H₂⁺ at a bond length of 10 in a spheroidal cavity, lowest πu state: finding a lower bound with a short, complete proof

An electron moves around two fixed nuclei on the z axis: A, of charge 1, at z = −5, and B, of charge 1, at z = 5. Its distances are a from A and b from B. A hard wall confines it to a + b ≤ 15. E is the lowest level with angular momentum 1 about the z axis. In atomic units, without the constant Coulomb energy between A and B,
  H = −∇²/2 + V, with V = −1/a − 1/b.
A large variational calculation gives a computed E, which guides the searches but is not used in the proofs. The task is to prove a lower bound without a basis set, and to find an upper bound.

Use the prolate spheroidal coordinates λ = (a + b)/10 and μ = (a − b)/10, and let p = λ² − μ², so that 1 ≤ λ ≤ 3/2, −1 ≤ μ ≤ 1 and V = −2λ/(5p). The lowest state is unique and has no nodes beyond those that its symmetry forces, so it is χ times a function of λ and μ that is even in μ, where χ = x + iy. As ∇²χ = 0, ∇²(χf) = χΔf, where Δf = ∇²f + 2∇χ·∇f/χ. Then
  |∇λ|² = (λ² − 1)/(25p), |∇μ|² = (1 − μ²)/(25p), ∇λ·∇μ = 0, Δλ = 4λ/(25p), Δμ = −4μ/(25p).

The local energy of φ = χ exp(−S) is
  W = Hφ/φ = V + ΔS/2 − |∇S|²/2.
For any state ψ of this form, integration by parts gives ⟨ψ|H − W|ψ⟩ = ∫|∇ψ − ψ∇φ/φ|²/2 ≥ 0, so E ≥ inf W (Barta's inequality). Here S must be finite inside the region. It may have cusps, but no kink across a surface, which would add a delta function to W. To be checked by hand, the proof must be short, so allow at most 25 terms in the numerator of W minus a constant, as one fraction in λ and μ. Limits are for ε → 0⁺. Proved bounds are rounded outwards.

A beam search adds simple terms to S one at a time, within that limit, with constants sized from the variational calculation. At each step it keeps up to three forms of S, judged by their gap to the computed E and the length of the numerator, and in all it tries about 50. The steps below retrace the winning form, and show in hindsight that all but the last fall short of the final bound. Each new term is compared with others that are picked afterwards, from those that do clearly worse, or from the best few of those that are too long for the search.

Start with S = αλ + β ln(1.5 − λ), for which
  W = 2(α − 5)λ/(25p) − 2βλ/(25p(1.5 − λ)) − β(λ² − 1)/(50p(1.5 − λ)²) − (α − β/(1.5 − λ))²(λ² − 1)/(50p).
A search over simple configurations finds a few that bound inf W from above.
  At λ = 1.1, μ = 1 (on the axis, 0.50 from B), W is W₁ = −α²/50 + αβ/10 − β²/8 + 44α/105 − 197β/168 − 44/21.
  At λ = 1.4, μ = 1 (on the axis, 2.0 from B), W is W₂ = −α²/50 + 2αβ/5 − 2β² + 7α/60 − 19β/6 − 7/12.
So inf W ≤ 2W₁/3 + W₂/3 = −α²/50 + αβ/5 − 3β²/4 + 401α/1260 − 463β/252 − 401/252, which is concave. Whatever the coefficients, that is at most −0.26.

Some candidates for a term γf, with all the coefficients optimized (computed):
  f | terms in the numerator | best γ | inf W
  1/(3 + μ) + 1/(3 − μ) | 28 | −7.1 | −0.102
  λμ² | 15 | −0.73 | −0.112
  ln(3 + μ) + ln(3 − μ) | 18 | 4.9 | −0.101
The winning form has f = ln(3 + μ) + ln(3 − μ), for which Δf = (−4μ/(3 + μ) − (1 − μ²)/(3 + μ)² + 4μ/(3 − μ) − (1 − μ²)/(3 − μ)²)/(25p), so that S = αλ + β ln(1.5 − λ) + γ(ln(3 + μ) + ln(3 − μ)) and
  W = 2(α − 5)λ/(25p) − 2γμ/(25p(3 + μ)) − γ(1 − μ²)/(50p(3 + μ)²) + 2γμ/(25p(3 − μ)) − γ(1 − μ²)/(50p(3 − μ)²) − 2βλ/(25p(1.5 − λ)) − β(λ² − 1)/(50p(1.5 − λ)²) − (α − β/(1.5 − λ))²(λ² − 1)/(50p) − (1 − μ²)(γ/(3 + μ) − γ/(3 − μ))²/(50p).
A search over simple configurations finds a few that bound inf W from above.
  At λ = 1.5 − ε, μ = 0 (at the wall, in the midplane), ε²W tends to C₁ = −β²/90 − β/90, which must not be negative.
  At λ = 1.2, μ = 0.5 (3.5 from B), W is W₁ = −22α²/2975 + 88αβ/1785 − 88β²/1071 − 24γ²/145775 + 48α/595 − 376β/1071 + 116γ/145775 − 48/119.
So inf W ≤ W₁ + 7C₁ = −22α²/2975 + 88αβ/1785 − 571β²/3570 − 24γ²/145775 + 48α/595 − 1531β/3570 + 116γ/145775 − 48/119, which is concave. Whatever the coefficients, that is at most −0.1001.

Some candidates for a term δf, with all the coefficients optimized (computed):
  f | terms in the numerator | best δ | inf W
  μ⁴ | 27 | 0.075 | −0.0993
  λ² | 24 | 0.29 | −0.0970
  ln(2 − λ) | 26 | −0.42 | −0.0975
  ln(λ) | 24 | −0.70 | −0.0978
  λμ² | 25 | −0.27 | −0.1008
The winning form has f = λ², for which Δf = 2(5λ² − 1)/(25p), so that S = αλ + β ln(1.5 − λ) + γ(ln(3 + μ) + ln(3 − μ)) + δλ².
The optimum has α ≈ 1.52, β ≈ −1.00, γ ≈ 4.73 and δ ≈ 0.287. To leave room to round the coefficients, aim for E ≥ −0.0973. No short proof of that is found, so settle for E ≥ −0.098.

Round the coefficients to fractions one at a time, optimizing the rest again. Repeat with larger denominators, and keep the shortest proof found. With S = 3λ/2 − ln(1.5 − λ) + 19(ln(3 + μ) + ln(3 − μ))/4 + 7λ²/24,
  p(V + 0.098) = 49λ²/500 − 2λ/5 − 49μ²/500
  pΔS/2 = 7(λ² − 1)/600 + 3λ/25 + 7λ²/150 + 2λ/(25(1.5 − λ)) + (λ² − 1)/(50(1.5 − λ)²) − 19μ/(50(3 + μ)) − 19(1 − μ²)/(200(3 + μ)²) + 19μ/(50(3 − μ)) − 19(1 − μ²)/(200(3 − μ)²)
  p|∇S|²/2 = (3/2 + 7λ/12 + 1/(1.5 − λ))²(λ² − 1)/50 + (1 − μ²)(4.75/(3 + μ) − 4.75/(3 − μ))²/50
The variables separate, as p(W + 0.098) = F + G with
  F = 7(λ² − 1)/600 − 7λ/25 + 217λ²/1500 + 2λ/(25(1.5 − λ)) + (λ² − 1)/(50(1.5 − λ)²) − (3/2 + 7λ/12 + 1/(1.5 − λ))²(λ² − 1)/50
  G = −49μ²/500 − 19μ/(50(3 + μ)) − 19(1 − μ²)/(200(3 + μ)²) + 19μ/(50(3 − μ)) − 19(1 − μ²)/(200(3 − μ)²) − (1 − μ²)(4.75/(3 + μ) − 4.75/(3 − μ))²/50
Numerically, F is lowest near λ = 1.00, at 0.02467, and G near μ = 0.55, at −0.02454. As p > 0, it is enough to prove F ≥ 0.0246 and G ≥ −0.0246.
Clearing the denominators of F,
  N = 180000(3 − 2λ)(F − 0.0246) = 26316 − 98244λ + 130395λ² − 69830λ³ + 8925λ⁴ + 2450λ⁵
Put λ = 3/2 − v/2, with 0 ≤ v ≤ 1. Then
  16N = 7200 − 32733v + 77340v² − 77690v³ + 27300v⁴ − 1225v⁵ = 7200(1 − v)⁵ + 3267v(1 − v)⁴ + 18408v²(1 − v)³ + 29932v³(1 − v)² + 9008v⁴(1 − v) + 192v⁵
Clearing the denominators of G,
  M = 5000(0.0246 + G)(9 − μ²)² = 1413 − 9129μ² + 15118μ⁴ − 490μ⁶
Using the symmetry, take 0 ≤ μ ≤ 1. Then rounding each coefficient down gives M ≥ 10R, where
  R = 141 − 913μ² + 1510μ⁴ − 49μ⁶
    Its terms come closest to cancelling near μ² = 0.31, so try simple squares, including some that are small there, and choose among them by linear programming:
    = 25(4 − 13μ²)²/3 + 20(1 − 3μ²)²(1 − μ²)/3 + 1 + μ²/3 + 5μ⁴/3 + 11μ⁶
In the final forms, every term is a product of squares and of factors that are nonnegative in the allowed ranges, so W ≥ −0.098 everywhere, and E ≥ −0.098.

For an upper bound, try ψ = χP, with P equal to (1.5 − λ) times a polynomial. With the parameters optimized (computed), a constant polynomial gives −0.05623. Add up to three more terms, one at a time, for as long as each closes at least 5% of the gap to the computed E and leaves the working short.
For the first of them, seven candidates are tried. The best, and a few of those that do clearly worse, would give:
  μ²: −0.05686
  λ²μ²: −0.05757
  λ: −0.09174
  λ²: −0.09083
  μ⁴: −0.05670
Keep λ.
The other six are tried for the next term, and are listed in the same way:
  λ²μ²: −0.09266
  λ²: −0.09270
  μ²: −0.09322
  λμ²: −0.09291
Keep μ².
The other five are tried for the next term, and are listed in the same way:
  μ⁴: −0.09322
  λ²: −0.09420
  λμ²: −0.09367
Keep λ².

Take S = 0 and P = (1.5 − λ)(49 − 53λ + 15λ² + 3μ²). By the variational principle E ≤ ⟨WP² + |∇P|²/2⟩/⟨P²⟩, where ⟨X⟩ is the mean of X with weight |χ|². Here
  W = V + ΔS/2 − |∇S|²/2 = −2λ/(5p)
  P² = 21609/4 − 37779λ/2 + 110443λ²/4 + 1323μ²/2 − 43217λ³/2 − 3195λμ²/2 + 38221λ⁴/4 + 2901λ²μ²/2 + 81μ⁴/4 − 2265λ⁵ − 588λ³μ² − 27λμ⁴ + 225λ⁶ + 90λ⁴μ² + 9λ²μ⁴
  |∇P|²/2 = −(66049 − 155228λ + 71415λ² + 2760μ² + 100868λ³ − 3192λμ² − 129364λ⁴ − 2148λ²μ² + 360μ⁴ + 54360λ⁵ + 3624λ³μ² − 432λμ⁴ − 8100λ⁶ − 1080λ⁴μ² + 108λ²μ⁴)/(200p)
The volume element times |χ|² is proportional to (1 − μ²)(λ² − 1)(λ² − μ²), with μ from 0 to 1 and λ from 1 to 1.5. Every integrand is then a polynomial.
With the exact means, ⟨P²⟩ ≈ 1.7095 and ⟨WP² + |∇P|²/2⟩ ≈ −0.16101, which proves E ≤ −0.09418.

Together, −0.098 ≤ E ≤ −0.09418, a window of 0.00382.